Exactly solvable pieces for the SU(4) Heisenberg model on the line graph of the PtS net, J = (1, 1/2, 1, 1/4, 1)

SU(4) spins, each with four colours, sit on the infinite line graph of the PtS net (a site on each of its bonds, with two sites joined if those bonds meet). Its 3D cell has eight sites (A1 to A8), and A4(0,1,0) is A4 shifted by (0,1,0) cells. Each cell's 24 bonds form five symmetry classes:
class 1, J₁ = 1: A1–A2, A3–A4, A5–A8, A6–A7 (making dimers)
class 2, J₂ = 1/2: A1–A4(0,1,0), A2–A3(0,1,0), A5–A6, A7–A8 (making dimers)
class 3, J₃ = 1: A1–A3(0,1,0), A2–A4(0,1,0), A5–A7, A6–A8 (making dimers)
class 4, J₄ = 1/4: A1–A6(1,0,1), A1–A8(0,0,1), A2–A5, A2–A7(1,0,0), A3–A6(1,0,1), A3–A8(0,0,1), A4–A5, A4–A7(1,0,0) (making squares)
class 5, J₅ = 1: A1–A3, A2–A4, A5–A7(1,0,0), A6–A8(−1,0,0) (making dimers)
H = Σ J Pᵢⱼ counts each bond once, and Pᵢⱼ swaps two sites' colours. Bound the ground-state energy per site, e.

Decimal bounds are rounded outwards (lower ones down, upper ones up). Gaps and percentages come from the printed numbers.

Let pₖ be the mean of ⟨P⟩ over class k. The classes have 1/2, 1/2, 1/2, 1 and 1/2 bonds per site, so e = (1/2)p₁ + (1/4)p₂ + (1/2)p₃ + (1/4)p₄ + (1/2)p₅. An operator inequality on a small piece, averaged over its symmetry copies, constrains p₁, p₂, p₃, p₄ and p₅ in any state. Minimizing e under such constraints gives a lower bound. A piece's sites are numbered as listed. The sum C of all swaps within a set equals Σ (column − row) over the boxes of its Young diagram, which has at most four rows, and subsets' diagrams combine by the Littlewood–Richardson rule. Diagrams are given by row lengths, in the order of the C terms.

Single bonds allow −1 ≤ p₁, p₂, p₃, p₄, p₅ ≤ 1, so e ≥ −2, with the optimum p = (−1, −1, −1, −1, −1).

Stars.
(a) On the four-arm star {A1, A2, A3, A3(0,1,0), A4(0,1,0)}, P₁₂+P₁₃+P₁₄+P₁₅ = C(1…5) − C(2…5) has minimum −3, at [2,1³] [2,1,1] (C = −5, −2), and next −2, for example at [2,2,1] [2,2] (C = −2, 0). Its bonds 1–2 (class 1), 1–5 (class 2), 1–4 (class 3) and 1–3 (class 5) give p₁ + p₂ + p₃ + p₅ ≥ −3, which the last optimum's −4 violates.
(b) The four-arm star {A1, A2, A3, A3(0,1,0), A8(0,0,1)} has the levels of (a). Its bonds 1–2 (class 1), 1–4 (class 3), 1–5 (class 4) and 1–3 (class 5) give p₁ + p₃ + p₄ + p₅ ≥ −3, which the last optimum's −4 violates.
By (a) and (b), e = (1/4)(p₁ + p₂ + p₃ + p₅) + (1/4)(p₁ + p₃ + p₄ + p₅) ≥ −3/4 − 3/4 = −3/2, now at p = (−1, 0, −1, 0, −1).

Simplices gain nothing, as p = (−1, 0, −1, 0, −1) still satisfies both inequalities kept for these pieces: 2p₄ + p₅ ≥ −3, from equal weights on the triangle {A1, A3, A8(0,0,1)}; and p₁ + p₂ + p₃ ≥ −3, from equal weights on the triangle {A1, A2, A3(0,1,0)}.

Complete multipartite pieces gain nothing, as p = (−1, 0, −1, 0, −1) still satisfies all 6 inequalities kept for these pieces, which aren't listed here.

Pieces with weighted inner bonds.
(c) On the triangle {A1, A2, A3(0,1,0)}, 2(P₁₂+P₁₃) − P₂₃ = 2C(1…3) − 3C(2,3) has minimum −3, at [1³] [1,1] (C = −3, −1) and [2,1] [2] (C = 0, 1), and next 3, for example at [2,1] [1,1] (C = 0, −1). Its bonds 1–2 (class 1), 2–3 (class 2) and 1–3 (class 3), counted with their weights, give 2p₁ − p₂ + 2p₃ ≥ −3, which the last optimum's −4 violates.
The new optimum also rests on a piece of an earlier kind.
(d) On the six-arm star {A1, A2, A3, A3(0,1,0), A4(0,1,0), A8(0,0,1), A6(1,0,1)}, P₁₂+P₁₃+P₁₄+P₁₅+P₁₆+P₁₇ = C(1…7) − C(2…7) has minimum −3, at [2³,1] [2³] (C = −6, −3), [3,2,1,1] [3,2,1] (C = −3, 0) and [4,1³] [4,1,1] (C = 0, 3), and next −2. Its bonds 1–2 (class 1), 1–5 (class 2), 1–4 (class 3), 1–6, 1–7 (class 4) and 1–3 (class 5) give p₁ + p₂ + p₃ + 2p₄ + p₅ ≥ −3, which the last optimum's −3 just meets.
By p₅ ≥ −1, (a), (d) and (c), e = (1/6)p₅ + (5/24)(p₁ + p₂ + p₃ + p₅) + (1/8)(p₁ + p₂ + p₃ + 2p₄ + p₅) + (1/12)(2p₁ − p₂ + 2p₃) ≥ −1/6 − 5/8 − 3/8 − 1/4 = −17/12, now at p = (−2/3, −1/3, −1, 0, −1).

Trial states give upper bounds.
A group of n sites, antisymmetrized in n colours, has P = −1 inside. Between groups of n and m sites with s colours in common, ⟨P⟩ = s/(nm).
Colour {A1, A2} with 1,2, {A3, A4} with 3,4, {A5, A7} with 1,3, {A6, A8} with 2,4, {A1(0,0,1), A2(0,0,1)} with 1,2, {A3(0,0,1), A4(0,0,1)} with 3,4, {A5(0,0,1), A7(0,0,1)} with 2,4 and {A6(0,0,1), A8(0,0,1)} with 1,3, and repeat by (1,1,0), (1,0,−1) and (1,−1,0). Then p₁ = (4 × (−1) + 4 × 0)/8 = −1/2, p₂ = 0, p₃ = (4 × (−1) + 4 × 0)/8 = −1/2, p₄ = 1/4 and p₅ = 0, so e ≤ −7/16 = −0.4375.
Colour {A1, A2, A3(0,1,0), A4(0,1,0)} with 1,2,3,4 and {A5, A6, A7, A8} with 1,2,3,4, and repeat in every cell. Then p₁ = −1, p₂ = −1, p₃ = −1, p₄ = 1/4 and p₅ = 1/4, so e ≤ −17/16 = −1.0625.
Random colours have e = 1/2, and the second state gains 25/16 on that.

Each row keeps the pieces above it, except in the last column. Gaps run from the exact fractions above to the −17/16 of the second state, relative to that gain.
pieces added | inequalities kept for these pieces (the strongest for each left side) | e ≥ | gap | e ≥ from these and single bonds
single bonds | 10 | −2.0000 | 60% | −2.0000
stars | 41 | −1.5000 | 28% | −1.5000
simplices | 2 | −1.5000 | 28% | −2.0000
complete multipartite pieces | 6 | −1.5000 | 28% | −2.0000
pieces with weighted inner bonds | 148 | −1.4167 | 23% | −2.0000
Of the inequalities kept in all rows together, 191 aren't printed above, as no bound in the table needs them.

So −1.4167 ≤ e ≤ −1.0625. The second state leaves slack 5/4 in p₅ ≥ −1, 1/4 in (a), 3/4 in (d) and 0 in (c). Multiplied by 1/6, 5/24, 1/8 and 1/12, that is 59%, 15%, 26% and 0% of the gap of 17/48. With e ≤ −17/16, single bonds and the lettered inequalities force p₁ ≤ 0.500; p₂ ≤ 0.800; p₃ ≤ 0.500; p₄ ≥ −0.850; p₅ ≤ 0.500.

Varying J₅ alone also uses:
  p₁ + p₂ + p₃ + p₄ ≥ −3, from equal weights on the four-arm star {A1, A2, A3(0,1,0), A4(0,1,0), A8(0,0,1)}
The bound is then a broken line:
J₅ | optimal p | e ≥
0 to 2/3 | (−1, −1, −1, 0, 0) | −5/4
2/3 to 2 | (−2/3, −1/3, −1, 0, −1) | −11/12 − (1/2)J₅